Exact dimer ground states of a spin-½ chain with one dimer and a lone spin per cell

Each cell n ∈ ℤ has spins aₙ, bₙ and cₙ of length ½ (ħ = 1), in that order. With Tₙ = aₙ + bₙ,

H = D + λV, D = Σₙ 0.5 Tₙ², V = Σₙ [cₙ·Tₙ₊₁ + cₙ·Tₙ + 2 cₙ₊₁·Tₙ].

Singlets on these dimers have energy 0. Bracket the range −λ₋ ≤ λ ≤ λ₊ in which no state is lower.

Bounds are rounded outwards (lower ones down, upper ones up). Percentages come from the printed bounds.

If C is a spin, or a sum of spins, outside a dimer of total spin T, and has length at most ℓ, then −r T²/2 ≤ C·T ≤ ℓ T²/2, with r = 1 for ℓ = ½ and ℓ + 1 otherwise, the triplet being the worst case. H ≥ 0 as long as each dimer's term in D pays for its terms in λV.

For λ > 0, the terms of V, grouped by dimer, obey (cₙ₋₁ + cₙ + cₙ₊₁)·Tₙ + cₙ₊₁·Tₙ ≥ −(5/2 + 1) Tₙ²/2, so λ₊ ≥ 2/7.

Any state with ⟨λV⟩ < 0 wins once |λ| > ⟨D⟩/|⟨V⟩|. Trial states that gained little or nothing are left out. As a product state that repeats every two cells, couple a₁ with c₁ to a singlet, so that ⟨a₁·c₁⟩ = −3/4; likewise b₁ with c₂; likewise a₂ with b₂. Per cell this has ⟨D⟩ = 3/8 and ⟨V⟩ = −9/8, so λ₊ ≤ 1/3. The best state of a finite run, with singlets and unpolarized lone spins elsewhere, gives λ₊ ≤ 0.2929 on c₁…c₃ (total spin ½). Sharing each term among its copies in a cluster, equally or optimally, gives these lower bounds on λ₊:

best cluster tried of each length | equal shares | optimized | short of 0.2929 by | time
a₁…c₂ | 0.1999 | 0.2499 | 15% | 0.02 s
c₁…c₃ | 0.186 | 0.2928 | 0.034% | 0.02 s

So 0.2928 ≤ λ₊ ≤ 0.2929. The lower bound comes from the row c₁…c₃, and the upper from the finite run c₁…c₃, by separate certificates that are not printed.

For λ < 0, the terms of −V, grouped by dimer, obey −(cₙ₋₁ + cₙ + cₙ₊₁)·Tₙ − cₙ₊₁·Tₙ ≥ −(3/2 + 1/2) Tₙ²/2, so λ₋ ≥ 1/2.

As a product state that repeats every cell, point a₁, b₁, c₁ up. Per cell this has ⟨D⟩ = 1 and ⟨V⟩ = 2, so λ₋ ≤ 1/2. So λ₋ = 1/2 exactly.